Conserved strings in an Ising–XXZ model on a bow tie

Each site has a spin ½ with Pauli matrices X, Y, Z, and a string is a product of these. Find the lowest eigenvalue E₀, and the next, of
  (a) H = −Z₁Z₂ + Z₁Z₃ + Z₂Z₃ + Z₃Z₄ + Z₃Z₅ − Z₄Z₅ + 3X₄X₅ + 3Y₄Y₅ + 3X₁X₂ + 3Y₁Y₂
  (b) H = 2Z₁Z₂ + 2Z₁Z₃ + 2Z₂Z₃ + 2Z₃Z₄ + 2Z₃Z₅ + 2Z₄Z₅ + X₄X₅ + Y₄Y₅ + X₁X₂ + Y₁Y₂
  (c) H = 4Z₁Z₂ + 3Z₁Z₃ + 3Z₂Z₃ + 3Z₃Z₄ + 3Z₃Z₅ + 4Z₄Z₅ + 2X₄X₅ + 2Y₄Y₅ + 2X₁X₂ + 2Y₁Y₂
  (d) H = −Z₁Z₂ − 2Z₁Z₃ − Z₂Z₃ − Z₃Z₄ − 2Z₃Z₅ − Z₄Z₅ + X₄X₅ + Y₄Y₅ + X₁X₂ + Y₁Y₂

Lower bounds are rounded down. Percentages come from the rounded numbers as printed.

(a) A sum Σ aP of mutually anticommuting strings squares to Σ a², so it is at least −√(Σ a²). Splitting the terms into such groups,
  3X₁X₂ + Z₁Z₃ ≥ −√(9 + 1) = −√10
  3Y₁Y₂ + Z₂Z₃ ≥ −√(9 + 1) = −√10
  Z₃Z₄ + 3X₄X₅ ≥ −√(1 + 9) = −√10
  Z₃Z₅ + 3Y₄Y₅ ≥ −√(1 + 9) = −√10
  −Z₁Z₂ − Z₄Z₅ ≥ −2 (term by term)
and E₀ ≥ −2 − 4√10 ≥ −14.6492.

The independent strings q₁ = Z₁Z₂ and q₂ = Z₄Z₅ commute with each other and with every term, so each can be set to ±1. Since Z₂Z₃ = q₁·Z₁Z₃, Z₃Z₅ = q₂·Z₃Z₄, Y₄Y₅ = −q₂·X₄X₅, Y₁Y₂ = −q₁·X₁X₂, Z₁Z₂ = q₁, Z₄Z₅ = q₂,
  H = −q₁ − q₂ + (1 + q₁)Z₁Z₃ + (3 − 3q₁)X₁X₂ + (1 + q₂)Z₃Z₄ + (3 − 3q₂)X₄X₅.
Here Z₁Z₃ and X₁X₂ anticommute, and Z₃Z₄ and X₄X₅ anticommute, while the two groups commute. In a sector both groups and their product are traceless, so each gives a square root with either sign.

Each row is a sector. Its lowest level is the constant, if any, minus the length of each vector of coefficients.
q₁ q₂ | constant | coefficients of Z₁Z₃, X₁X₂ | coefficients of Z₃Z₄, X₄X₅ | lowest level
+ + | −2 | (2, 0) | (2, 0) | −6
+ − | 0 | (2, 0) | (0, 6) | −8
− + | 0 | (0, 6) | (2, 0) | −8
− − | 2 | (0, 6) | (0, 6) | −10

Each choice of the q's and of the roots' signs holds two states. So E₀ = −10, with two states. The next level is −8, and the gap is 2. The first bound was 46% too low.

(b) Grouping the terms,
  X₁X₂ + 2Z₁Z₃ ≥ −√(1 + 4) = −√5
  Y₁Y₂ + 2Z₂Z₃ ≥ −√(1 + 4) = −√5
  2Z₃Z₄ + X₄X₅ ≥ −√(4 + 1) = −√5
  2Z₃Z₅ + Y₄Y₅ ≥ −√(4 + 1) = −√5
  2Z₁Z₂ + 2Z₄Z₅ ≥ −4 (term by term)
and E₀ ≥ −4 − 4√5 ≥ −12.9443.

As before,
  H = 2q₁ + 2q₂ + (2 + 2q₁)Z₁Z₃ + (1 − q₁)X₁X₂ + (2 + 2q₂)Z₃Z₄ + (1 − q₂)X₄X₅.

q₁ q₂ | constant | coefficients of Z₁Z₃, X₁X₂ | coefficients of Z₃Z₄, X₄X₅ | lowest level
+ + | 4 | (4, 0) | (4, 0) | −4
+ − | 0 | (4, 0) | (0, 2) | −6
− + | 0 | (0, 2) | (4, 0) | −6
− − | −4 | (0, 2) | (0, 2) | −8

Each choice of the q's and of the roots' signs holds two states. So E₀ = −8, with two states. The next level is −6, and the gap is 2. The first bound was 62% too low.

(c) Grouping the terms,
  2X₁X₂ + 3Z₁Z₃ ≥ −√(4 + 9) = −√13
  2Y₁Y₂ + 3Z₂Z₃ ≥ −√(4 + 9) = −√13
  3Z₃Z₄ + 2X₄X₅ ≥ −√(9 + 4) = −√13
  3Z₃Z₅ + 2Y₄Y₅ ≥ −√(9 + 4) = −√13
  4Z₁Z₂ + 4Z₄Z₅ ≥ −8 (term by term)
and E₀ ≥ −8 − 4√13 ≥ −22.4223.

As before,
  H = 4q₁ + 4q₂ + (3 + 3q₁)Z₁Z₃ + (2 − 2q₁)X₁X₂ + (3 + 3q₂)Z₃Z₄ + (2 − 2q₂)X₄X₅.

q₁ q₂ | constant | coefficients of Z₁Z₃, X₁X₂ | coefficients of Z₃Z₄, X₄X₅ | lowest level
+ + | 8 | (6, 0) | (6, 0) | −4
+ − | 0 | (6, 0) | (0, 4) | −10
− + | 0 | (0, 4) | (6, 0) | −10
− − | −8 | (0, 4) | (0, 4) | −16

Each choice of the q's and of the roots' signs holds two states. So E₀ = −16, with two states. The next level is −10, and the gap is 6. The first bound was 40% too low.

(d) Grouping the terms,
  X₁X₂ − 2Z₁Z₃ ≥ −√(1 + 4) = −√5
  Y₁Y₂ − Z₂Z₃ ≥ −√(1 + 1) = −√2
  −Z₃Z₄ + X₄X₅ ≥ −√(1 + 1) = −√2
  −2Z₃Z₅ + Y₄Y₅ ≥ −√(4 + 1) = −√5
  −Z₁Z₂ − Z₄Z₅ ≥ −2 (term by term)
and E₀ ≥ −2 − 2√2 − 2√5 ≥ −9.3006.

As before,
  H = −q₁ − q₂ + (−2 − q₁)Z₁Z₃ + (1 − q₁)X₁X₂ + (−1 − 2q₂)Z₃Z₄ + (1 − q₂)X₄X₅.

q₁ q₂ | constant | coefficients of Z₁Z₃, X₁X₂ | coefficients of Z₃Z₄, X₄X₅ | lowest level
+ + | −2 | (−3, 0) | (−3, 0) | −8
+ − | 0 | (−3, 0) | (1, 2) | −3 − √5 ≈ −5.236
− + | 0 | (−1, 2) | (−3, 0) | −3 − √5 ≈ −5.236
− − | 2 | (−1, 2) | (1, 2) | 2 − 2√5 ≈ −2.472

Each choice of the q's and of the roots' signs holds two states. So E₀ = −8, with two states. The next level is −3 − √5, and the gap is 5 − √5 ≈ 2.7639. The first bound was 16% too low.